Building the Kantorovich potential of three electrons on 9 sites of a face-centred cubic lattice

A finite lattice model has three electrons, at most one per site. With coordinates in units of 1/√2, the sites are A (1,0,0), B (0,1,0), C (0,2,1), D (1,3,1), E (2,4,1), F (1,2,2), G (2,3,2), H (1,1,3), J (0,1,4). The Coulomb pair energy 60/r is rounded to w = 60, 35, 30, 27, 24, 23, 21, 20, 18 at squared distances r² = 1, 3, 4, 5, 6, 7, 8, 9, 11. The mean occupations are ρ = A 0.3, B 0.5, C 0.5, D 0.4, E 0.2, F 0.2, G 0.3, H 0.4, J 0.2. A plan is a mixture of configurations (lists of occupied sites) with these means, and V is the least mean repulsion of any plan. No quantum state with these occupations has less.

The pair energies are
   B  C  D  E  F  G  H  J
A 60 35 27 20 30 23 27 20
B    60 35 23 35 24 27 21
C       60 30 60 35 35 27
D          60 60 60 30 23
E             35 60 23 18
F                60 60 35
G                   35 24
H                      60

Given any potential u on the sites, call a configuration's repulsion minus its sum of u its net energy. If c is the lowest of the 84 net energies, averaging gives V ≥ c + Σ u_i ρ_i. Start from the Fermi–Amaldi potential, 2/3 of Σ_{j≠i} w_ij ρ_j, rounded: u = A 60, B 64, C 75, D 76, E 63, F 91, G 69, H 60, J 54. The lowest is AEF, with c = 85 − 60 − 63 − 91 = −129, so V ≥ −129 + 204.2 = 75.2.

If every lowest configuration has at most k electrons in a set S, but ρ(S) > k, raising u on S by δ gains δ(ρ(S) − k), until a fuller configuration ties. Each step scans many sets for an S with a large gain. It lists the configurations that are lowest, then one that ties with them soonest and its present net energy. A site written twice counts double, and is raised by 2δ.
1. S = CDFGH has ρ = 1.8 but gets 1 from AEF. CGH has 3 there, at 105 − 75 − 69 − 60 = −99, so δ = 30/2 = 15. Now u = (60, 64, 90, 91, 63, 106, 84, 75, 54), c = −144, V ≥ 87.2.
2. S = BCD has ρ = 1.4 but gets at most 1 from AEF, CGH. BDH has 2 there, at 92 − 64 − 91 − 75 = −138, so δ = 6. Now u = (60, 70, 96, 97, 63, 106, 84, 75, 54), c = −150, V ≥ 89.6.
3. S = AEFJ has ρ = 0.9 but gets none from BDH, CGH. ADF has 2 there, at 117 − 60 − 97 − 106 = −146, so δ = 4/2 = 2. Now u = (62, 70, 96, 97, 65, 108, 84, 75, 56), c = −150, V ≥ 91.4.
4. S = ABCFHJ has ρ = 2.1 but gets 2 from ADF, ADH, AEF, BDH, BEF, CGH, CGJ. BFJ has 3 there, at 91 − 70 − 108 − 56 = −143, so δ = 7. Now u = (69, 77, 103, 97, 65, 115, 84, 82, 63), c = −164, V ≥ 92.1.
5. S = ABCDEJ has ρ = 2.1 but gets at most 2 from ADF, ADH, AEF, BDH, BEF, BFJ, CGH, CGJ. ADJ has 3 there, at 70 − 69 − 97 − 63 = −159, so δ = 5. Now u = (74, 82, 108, 102, 70, 115, 84, 82, 68), c = −174, V ≥ 92.6.
6. S = ABC has ρ = 1.3 but gets 1 from ADF, ADH, ADJ, AEF, BDH, BEF, BFJ, CGJ. ACG has 2 there, at 93 − 74 − 108 − 84 = −173, so δ = 1. Now u = (75, 83, 109, 102, 70, 115, 84, 82, 68), c = −175, V ≥ 92.9.
7. S = CDE has ρ = 1.1 but gets at most 1 from ACG, ADF, ADH, ADJ, AEF, BDH, BEF, BFJ, CGJ. CEH has 2 there, at 88 − 109 − 70 − 82 = −173, so δ = 2. Now u = (75, 83, 111, 104, 72, 115, 84, 82, 68), c = −177, V ≥ 93.1.
8. S = ABCFHJ has ρ = 2.1 but gets 2 from ACG, ADF, ADH, ADJ, AEF, BDH, BEF, CEH, CGJ. ACF has 3 there, at 125 − 75 − 111 − 115 = −176, so δ = 1. Now u = (76, 84, 112, 104, 72, 116, 84, 83, 69), c = −179, V ≥ 93.2.
9. S = ABBCCDEJ has ρ = 3.1 but gets at most 3 from ACF, ACG, ADF, ADH, ADJ, AEF, BDH, BEF, CEH, CGJ. BDJ has 4 there, at 79 − 84 − 104 − 69 = −178, so δ = 1. Now u = (77, 86, 114, 105, 73, 116, 84, 83, 70), c = −182, V ≥ 93.3.

The lowest configurations can now be mixed into ρ, and such a plan attains the bound:
probability | configuration | repulsion | sum of u
0.4 | BDH | 35 + 27 + 30 = 92 | 274
0.2 | ACG | 35 + 23 + 35 = 93 | 275
0.1 | ACF | 35 + 30 + 60 = 125 | 307
0.1 | BEF | 23 + 35 + 35 = 93 | 275
0.1 | CEJ | 30 + 27 + 18 = 75 | 257
0.1 | CGJ | 35 + 27 + 24 = 86 | 268
Hence V = 0.4·92 + 0.2·93 + 0.1·125 + 0.1·93 + 0.1·75 + 0.1·86 = 93.3, which is 59.79 below the mean field, Σ_{i<j} w_ij ρ_i ρ_j = 153.09. Relative to that 59.79, the gap was 30% initially, 6.2% after step 2, 1.2% after step 5, 0.33% after step 7 and 0.17% after step 8.